Ground-state bootstrap of a Kerr oscillator and one linear mode with one- and two-photon driving

Bosonic modes a and b have, with no cut-off on the number of quanta,
  H = a†²a² − 2a†a − 0.5(a†² + a²) + 2b†b − (b† + b) + 0.25(a†b + b†a).
Bound its lowest eigenvalue E₀ on both sides.

Bounds, including derived ones, are rounded outwards (lower ones down, upper ones up). Widths and growth factors come from the printed numbers, and keep two significant digits.

Means are taken in a ground state, averaged over complex conjugation, so they are real. The equations of motion are
  [a, H] = 2a†a² − a† − 2a + 0.25b
  [b, H] = 0.25a + 2b − 1
Stationarity, ⟨[O, H]⟩ = 0, gives
  O = a: 2⟨a†a²⟩ − 3⟨a⟩ + 0.25⟨b⟩ = 0
  O = b: 0.25⟨a⟩ + 2⟨b⟩ − 1 = 0
  O = a²: 4⟨a†a³⟩ − 2⟨a²⟩ − 2⟨a†a⟩ + 0.5⟨ab⟩ − 1 = 0
  O = a†b: −2⟨a†b†a²⟩ + 0.25⟨a†a⟩ + ⟨ab⟩ + 4⟨b†a⟩ − 0.25⟨b†b⟩ − ⟨a⟩ = 0
  O = ab: 2⟨a†a²b⟩ + 0.25⟨a²⟩ − ⟨b†a⟩ + 0.25⟨b²⟩ − ⟨a⟩ = 0
No operator lowers the ground energy, so ⟨O†[H, O]⟩ ≥ 0:
  O = a: −2⟨a†²a²⟩ + ⟨a²⟩ + 2⟨a†a⟩ − 0.25⟨b†a⟩ ≥ 0
  O = a†: 2⟨a†²a²⟩ − ⟨a²⟩ + 2⟨a†a⟩ + 0.25⟨b†a⟩ − 2 ≥ 0
  O = b: −0.25⟨b†a⟩ − 2⟨b†b⟩ + ⟨b⟩ ≥ 0
  O = b†: 0.25⟨b†a⟩ + 2⟨b†b⟩ − ⟨b⟩ + 2 ≥ 0
  O = a†a: 2⟨a²⟩ − 0.25⟨b†a⟩ ≥ 0
  O = a†b: 2⟨a†²b†a²b⟩ − 0.25⟨a†b†a²⟩ − ⟨b†a²b⟩ + 0.25⟨b†²ab⟩ + ⟨a†ab⟩ − 0.25⟨b†a⟩ − 4⟨b†b⟩ + ⟨b⟩ ≥ 0

For a short certificate, H equals −4.1 + v†Gv, where the positive pivots of G's Gaussian elimination show that it is a sum of squares:
  v = (a², b, a†a, a, a†, 1), G = [0.326, 0, 0, 0.0135, 0, −0.476; 0, 2, 0, 0.25, 0, −1; 0, 0, 0.674, −0.1295, 0.116, −1.38; 0.0135, 0.25, −0.1295, 0.0635, −0.024, 0.121; 0, 0, 0.116, −0.024, 0.0225, −0.237; −0.476, −1, −1.38, 0.121, −0.237, 4.0775], pivots ≈ 0.33, 2.0, 0.67, 0.0068, 0.0021, 0.057
So E₀ ≥ −4.1.

By themselves, squares O†O with O above weight 2 add nothing, since their leading terms can't cancel. They count in the rows that impose both ⟨O†O⟩ ≥ 0 and ⟨O†[H, O]⟩ ≥ 0. The weights are 1 for a and 2 for b. The table has the least and greatest ⟨H⟩ that the constraints allow, for all O up to a weight, from exactly checked semidefinite duals. The width between them is relative to 0.419, the best upper bound's gain over the best coherent state, whose energy is about −3.107.

constraints | free moments | lower | upper | width | seconds
squares only | 16 | −3.673 | none | — | 0.02
both, weight 2 | 14 | −3.673 | −1.254 | 5.8 | 0.04
both, weight 3 | 33 | −3.554 | −2.846 | 1.7 | 0.1
both, weight 4 | 60 | −3.526390160 | −3.5252 | 0.0028 | 0.6
both, weight 5 | 102 | −3.526390155 | −3.526390154 | 2.4×10⁻⁹ | 5

A trial state with 30 oscillator states a mode gives E₀ ≤ −3.526390154. With constraints left out at weight 4, each bound's distance from the opposite end of the best interval, [−3.526390155, −3.526390154], grows by the factor in brackets:

restriction | lower | upper
O above weight 2 only annihilates | −3.553 (×4.4×10⁶) | −2.637 (×750)
O above weight 2 has at most one creation operator | −3.526403 (×2100) | −3.441 (×72)
no O above weight 2 mixes modes | −3.52666 (×45000) | −3.169 (×300)
⟨O†[H, O]⟩ ≥ 0 only to weight 3, stationarity kept | −3.5263923 (×360) | −3.188 (×280)
⟨O†O⟩ only to weight 3 | −3.52672 (×55000) | −3.152 (×310)

With ⟨H⟩ at most the trial state's energy, the constraints bound other means, beside uncertified values.

mean of | certified at weight 4 | an optimum with squares only
a†a | [1.81557, 1.81558] | 1.85
b†b | [0.43318, 0.43319] | 0.39
a†²a² | [2.26914, 2.26915] | 2.10
a† + a | [−2.52037, −2.52036] | −1.87
a†² + a² | [2.58960, 2.58961] | 2.57
a†b + b†a | [−1.68363, −1.68361] | −1.38
a†b† + ab | [−1.62474, −1.62473] | −1.29
a†b†ab | [0.76204, 0.76205] | not fixed

The best coherent state, rounded to a = −1.3 and b = 0.7, gives E₀ ≤ −3.088. The ratio ⟨a†²a²⟩/⟨a†a⟩² is in [0.6883, 0.6884], so the number distribution is narrower than Poisson's. The variance of a + a† is in [0.8684, 0.8686], below the vacuum's 1. The covariance of a†a and b†b is negative, in [−0.02446, −0.02441].